When do the charges 1 and −4 bind the state (2,0,1)?

An electron in ℝ³ has H = −½Δ − 1/r_A + 4/r_B in atomic units, with A and B fixed R apart. In ξ = (r_A+r_B)/R and η = (r_B−r_A)/R, that state has axial angular momentum m = 1, 2 nodes in ξ and no node in η. We enclose the critical distance R* beyond which its energy E is negative.

Bounds are rounded outwards (lower ones down, upper ones up). Gaps and percentages come from the printed bounds, and the last table's shares are rounded down.

Far apart it is A's n = 4 parabolic state with n₁ = 2 and n₂ = 0, and E ≈ −1/32 + 4/R − 48/R², whose first two terms cancel at R = 128. By scaling, a level once bound stays so as R grows. At zero energy, 2r_Ar_B·H splits into X = −∂(ξ²−1)∂ + 1/(ξ²−1) + 3Rξ and Y = −∂(1−η²)∂ + 1/(1−η²) − 5Rη. The state is bound exactly when X's third eigenvalue α and Y's lowest β have α + β < 0.
Put κ² = 6R and x = κ(ξ−1). Expand in Laguerre functions, f = √x e^(−x/2) Σ cₖLₖ⁽¹⁾(x), whose squared norms go as the binomials C(k+1,1). X is the diagonal κ(2k+2) + κ²/2 + ¼, plus D†D with D = x d/dx + ½, minus 0.5κ/(x+2κ). D†D is a sum of squares, Σ ¼C(k+1,1)[k·cₖ₋₁ − (k+2)cₖ₊₁]². The last term is −1/4 plus more squares, since f²x/(x+2κ) is the minimum of (f−d)² + xd²/(2κ) over a second series d with coefficients dₖ. On series Σ (2l+1)uₗPₗ⁽¹⁾(η) of associated Legendre functions, Y has the form Σ C(l+1,2)[(2l+1)(l²+l−5R)uₗ² + 5R(l+2)(uₗ−uₗ₊₁)²]. Dropping squares lowers every eigenvalue, setting coefficients to zero raises it, and the negative pivots of Gaussian elimination count a form's negative eigenvalues. Forms are shown rounded, but their pivots come from the exact ones.

Take κ = 25, so R = 625/6, and drop the squares that reach k ≥ 4 or l ≥ 12. X − 460 leaves a tail ≥ 102 and
−97.5c₀² − 95c₁² + 7.5c₂² + 210c₃² + 0.25(2c₁)² + 0.5(c₀ − 3c₂)² + 0.75(2c₁ − 4c₃)² + 0.25(c₀ − d₀)² + 0.5(c₁ − d₁)² + 0.75(c₂ − d₂)² + (c₃ − d₃)² + 0.01(d₀ − d₁)² + 0.03(d₁ − d₂)² + 0.06(d₂ − d₃)²,
with the pivots 0.260 (d₀), −97.0 (c₀), 0.540 (d₁), −91.0 (c₁), 0.838 (d₂), 12.1 (c₂), 1.06 (d₃), 222 (c₃), so α ≥ 460. Y + 460 leaves a tail ≥ 95.1 and this matrix:
l | diagonal | to l+1 | pivot
1 | 1386 | −1563 | 1386
2 | 6990 | −6250 | 5229
3 | 19824 | −15625 | 12353
4 | 43200 | −31250 | 23436
5 | 80850 | −54688 | 39181
6 | 137046 | −87500 | 60715
7 | 216720 | −131250 | 90619
8 | 325584 | −187500 | 135486
9 | 470250 | −257813 | 210767
10 | 658350 | −343750 | 342991
11 | 451781 | – | 107270
With no negative pivot, β ≥ −460, so R* ≥ 625/6.

Take κ = 27, so R = 121.5, and zero the coefficients with k ≥ 4 or l ≥ 12. X − 535 leaves the form
−116.5c₀² − 125c₁² − 25.5c₂² + 182c₃² + 0.25(2c₁)² + 0.5(c₀ − 3c₂)² + 0.75(2c₁ − 4c₃)² + (3c₂)² + 1.25(4c₃)² + 0.25(c₀ − d₀)² + 0.5(c₁ − d₁)² + 0.75(c₂ − d₂)² + (c₃ − d₃)² + 0.009259(d₀ − d₁)² + 0.02778(d₁ − d₂)² + 0.05556(d₂ − d₃)² + 0.09259d₃²,
with the pivots 0.259 (d₀), −116 (c₀), 0.537 (d₁), −121 (c₁), 0.832 (d₂), −11.9 (c₂), 1.14 (d₃), 214 (c₃), so α < 535. Y + 535 leaves this matrix:
l | diagonal | to l+1 | pivot
1 | 1611 | −1823 | 1611
2 | 8115 | −7290 | 6053
3 | 22974 | −18225 | 14195
4 | 49950 | −36450 | 26550
5 | 93225 | −63788 | 43184
6 | 157521 | −102060 | 63299
7 | 248220 | −153090 | 83664
8 | 371484 | −218700 | 91358
9 | 534375 | −300713 | 10834
10 | 744975 | −400950 | −7.60×10⁶
11 | 1012506 | – | 1.03×10⁶
With one negative pivot, β < −535, so R* < 121.5.

With R tuned, longer cuts close in on R*:
Laguerre terms | Legendre terms | R* ≥ | R* < | gap/R* | time
4 | 2 | 60.6 | none | – | 20 ms
4 | 5 | 76 | 194 | 103% | 20 ms
4 | 8 | 97 | 122 | 22% | 20 ms
4 | 11 | 110.1 | 114.9 | 4.2% | 30 ms
6 | 14 | 114.307 | 114.352 | 0.039% | 50 ms
9 | 17 | 114.34249 | 114.34271 | 0.00019% | 70 ms
9 | 20 | 114.342659 | 114.342660 | 8.7×10⁻⁷% | 60 ms
The estimate 128 was 12% too large.

Past 114, separation at E < 0 encloses the energy:
R | E | share of −1/32, at least | large-R series
130 | [−0.00504, −0.00334] | 10% | −0.00332
150 | [−0.00673, −0.00672] | 21% | −0.00672
180 | [−0.0106, −0.0105] | 33% | −0.0105
230 | [−0.0148, −0.0147] | 47% | −0.0148
340 | [−0.0199, −0.0198] | 63% | −0.0199
570 | [−0.0244, −0.0243] | 77% | −0.0244